Kerr modes with frequency doubling on two triangles that share a side

The a are boson annihilation operators, with no limit on the numbers n = a†a. Enclose the lowest eigenvalue E₀ of
  (a) H = −4a₁†a₁ − 2a₂†a₂ − 2a₃†a₃ − 4a₄†a₄ + 2a₁†²a₁² + 2a₂†²a₂² + 2a₃†²a₃² + a₄†²a₄² − (3a₂†²a₁ + 3a₃†²a₁ + 6a₃†²a₂ + 2a₄†²a₂ + 2a₄†²a₃ + h.c.)
  (b) H = −8a₁†a₁ − 2a₂†a₂ − 2a₃†a₃ + 2a₄†a₄ + a₁†²a₁² + a₂†²a₂² + a₃†²a₃² + 2a₄†²a₄² − (a₂†²a₁ + a₃†²a₁ + 4a₃†²a₂ + a₄†²a₂ + a₄†²a₃ + h.c.)
  (c) H = 2a₁†a₁ + 2a₂†a₂ + 2a₃†a₃ + 2a₄†a₄ + a₁†²a₁² + 3a₂†²a₂² + 3a₃†²a₃² + a₄†²a₄² − (3a₂†²a₁ + 3a₃†²a₁ + 6a₃†²a₂ + 3a₄†²a₂ + 3a₄†²a₃ + h.c.)
  (d) H = −4a₁†a₁ + 4a₂†a₂ + 4a₃†a₃ − 4a₄†a₄ + 2a₁†²a₁² + a₂†²a₂² + a₃†²a₃² + 2a₄†²a₄² − (3a₂†²a₁ + a₃†²a₁ + 3a₃†²a₂ + a₄†²a₂ + 3a₄†²a₃ + h.c.)

Bounds are rounded outwards (lower ones down, upper ones up). Percentages come from the rounded numbers as printed.

(a) With |A|² = A†A, put each term that changes the n's into a square:
  (1/2)|6a₁ − a₂²|² = 18a₁†a₁ + (1/2)a₂†²a₂² − (3a₂†²a₁ + h.c.)
  (3/4)|4a₁ − a₃²|² = 12a₁†a₁ + (3/4)a₃†²a₃² − (3a₃†²a₁ + h.c.)
  |6a₂ − a₃²|² = 36a₂†a₂ + a₃†²a₃² − (6a₃†²a₂ + h.c.)
  (1/3)|6a₂ − a₄²|² = 12a₂†a₂ + (1/3)a₄†²a₄² − (2a₄†²a₂ + h.c.)
  (1/2)|4a₃ − a₄²|² = 8a₃†a₃ + (1/2)a₄†²a₄² − (2a₄†²a₃ + h.c.)
Since a†²a² = n(n − 1), what is left is a function of each whole number n:
  2n₁(n₁ − 1) − 34n₁ ≥ −162, at n₁ = 9
  (3/2)n₂(n₂ − 1) − 50n₂ ≥ −442, at n₂ = 17
  (1/4)n₃(n₃ − 1) − 10n₃ ≥ −105, at n₃ = 20
  (1/6)n₄(n₄ − 1) − 4n₄ ≥ −26, at n₄ = 12
The squares are nonnegative, so adding all this gives E₀ ≥ −735.

For an upper bound, take coherent states with α = (3, 4, 4.5, 4.5), which replace each a and a† by its α. Then ⟨H⟩ = −4·9 − 2·16 − 2·20.25 − 4·20.25 + 2·81 + 2·256 + 2·410.0625 + 410.0625 − 6·48 − 6·60.75 − 12·81 − 4·81 − 4·91.125 = −598.3125.

Hence −735 ≤ E₀ ≤ −598.3125, a gap of 23% of the trial energy's depth below the vacuum (at 0).

(b) Take
  (1/6)|6a₁ − a₂²|² = 6a₁†a₁ + (1/6)a₂†²a₂² − (a₂†²a₁ + h.c.)
  (1/4)|4a₁ − a₃²|² = 4a₁†a₁ + (1/4)a₃†²a₃² − (a₃†²a₁ + h.c.)
  (2/3)|6a₂ − a₃²|² = 24a₂†a₂ + (2/3)a₃†²a₃² − (4a₃†²a₂ + h.c.)
  |a₂ − a₄²|² = a₂†a₂ + a₄†²a₄² − (a₄†²a₂ + h.c.)
  |a₃ − a₄²|² = a₃†a₃ + a₄†²a₄² − (a₄†²a₃ + h.c.)
What is left is
  n₁(n₁ − 1) − 18n₁ ≥ −90, at n₁ = 9
  (5/6)n₂(n₂ − 1) − 27n₂ ≥ −697/3, at n₂ = 17
  (1/12)n₃(n₃ − 1) − 3n₃ ≥ −57/2, at n₃ = 18
  2n₄ ≥ 0, at n₄ = 0
So E₀ ≥ −2105/6 ≥ −350.8334.

For an upper bound, take coherent states with α = (3, 4, 4.5, 2). Then ⟨H⟩ = −8·9 − 2·16 − 2·20.25 + 2·4 + 81 + 256 + 410.0625 + 2·16 − 2·48 − 2·60.75 − 8·81 − 2·16 − 2·18 = −290.9375.

Hence −350.8334 ≤ E₀ ≤ −290.9375, a gap of 21% of the trial energy's depth below the vacuum (at 0).

(c) Take
  |3a₁ − a₂²|² = 9a₁†a₁ + a₂†²a₂² − (3a₂†²a₁ + h.c.)
  (3/4)|4a₁ − a₃²|² = 12a₁†a₁ + (3/4)a₃†²a₃² − (3a₃†²a₁ + h.c.)
  (3/2)|4a₂ − a₃²|² = 24a₂†a₂ + (3/2)a₃†²a₃² − (6a₃†²a₂ + h.c.)
  (1/2)|6a₂ − a₄²|² = 18a₂†a₂ + (1/2)a₄†²a₄² − (3a₄†²a₂ + h.c.)
  (1/2)|6a₃ − a₄²|² = 18a₃†a₃ + (1/2)a₄†²a₄² − (3a₄†²a₃ + h.c.)
What is left is
  n₁(n₁ − 1) − 19n₁ ≥ −100, at n₁ = 10
  2n₂(n₂ − 1) − 40n₂ ≥ −220, at n₂ = 10
  (3/4)n₃(n₃ − 1) − 16n₃ ≥ −187/2, at n₃ = 11
  2n₄ ≥ 0, at n₄ = 0
So E₀ ≥ −827/2 = −413.5.

For an upper bound, take coherent states with α = (3, 3, 3.4, 4.2). Then ⟨H⟩ = 2·9 + 2·9 + 2·11.56 + 2·17.64 + 81 + 3·81 + 3·133.6336 + 311.1696 − 6·27 − 6·34.68 − 12·34.68 − 6·52.92 − 6·59.976 = −333.1456.

Hence −413.5 ≤ E₀ ≤ −333.1456, a gap of 24% of the trial energy's depth below the vacuum (at 0).

(d) Take
  (1/2)|6a₁ − a₂²|² = 18a₁†a₁ + (1/2)a₂†²a₂² − (3a₂†²a₁ + h.c.)
  (1/6)|6a₁ − a₃²|² = 6a₁†a₁ + (1/6)a₃†²a₃² − (a₃†²a₁ + h.c.)
  (3/4)|4a₂ − a₃²|² = 12a₂†a₂ + (3/4)a₃†²a₃² − (3a₃†²a₂ + h.c.)
  (1/3)|3a₂ − a₄²|² = 3a₂†a₂ + (1/3)a₄†²a₄² − (a₄†²a₂ + h.c.)
  (3/2)|2a₃ − a₄²|² = 6a₃†a₃ + (3/2)a₄†²a₄² − (3a₄†²a₃ + h.c.)
What is left is
  2n₁(n₁ − 1) − 28n₁ ≥ −112, at n₁ = 7
  (1/2)n₂(n₂ − 1) − 11n₂ ≥ −66, at n₂ = 11
  (1/12)n₃(n₃ − 1) − 2n₃ ≥ −13, at n₃ = 12
  (1/6)n₄(n₄ − 1) − 4n₄ ≥ −26, at n₄ = 12
So E₀ ≥ −217.

For an upper bound, take coherent states with α = (2.6, 3.6, 3.8, 3). Then ⟨H⟩ = −4·6.76 + 4·12.96 + 4·14.44 − 4·9 + 2·45.6976 + 167.9616 + 208.5136 + 2·81 − 6·33.696 − 2·37.544 − 6·51.984 − 2·32.4 − 6·34.2 = −182.7376.

Hence −217 ≤ E₀ ≤ −182.7376, a gap of 19% of the trial energy's depth below the vacuum (at 0).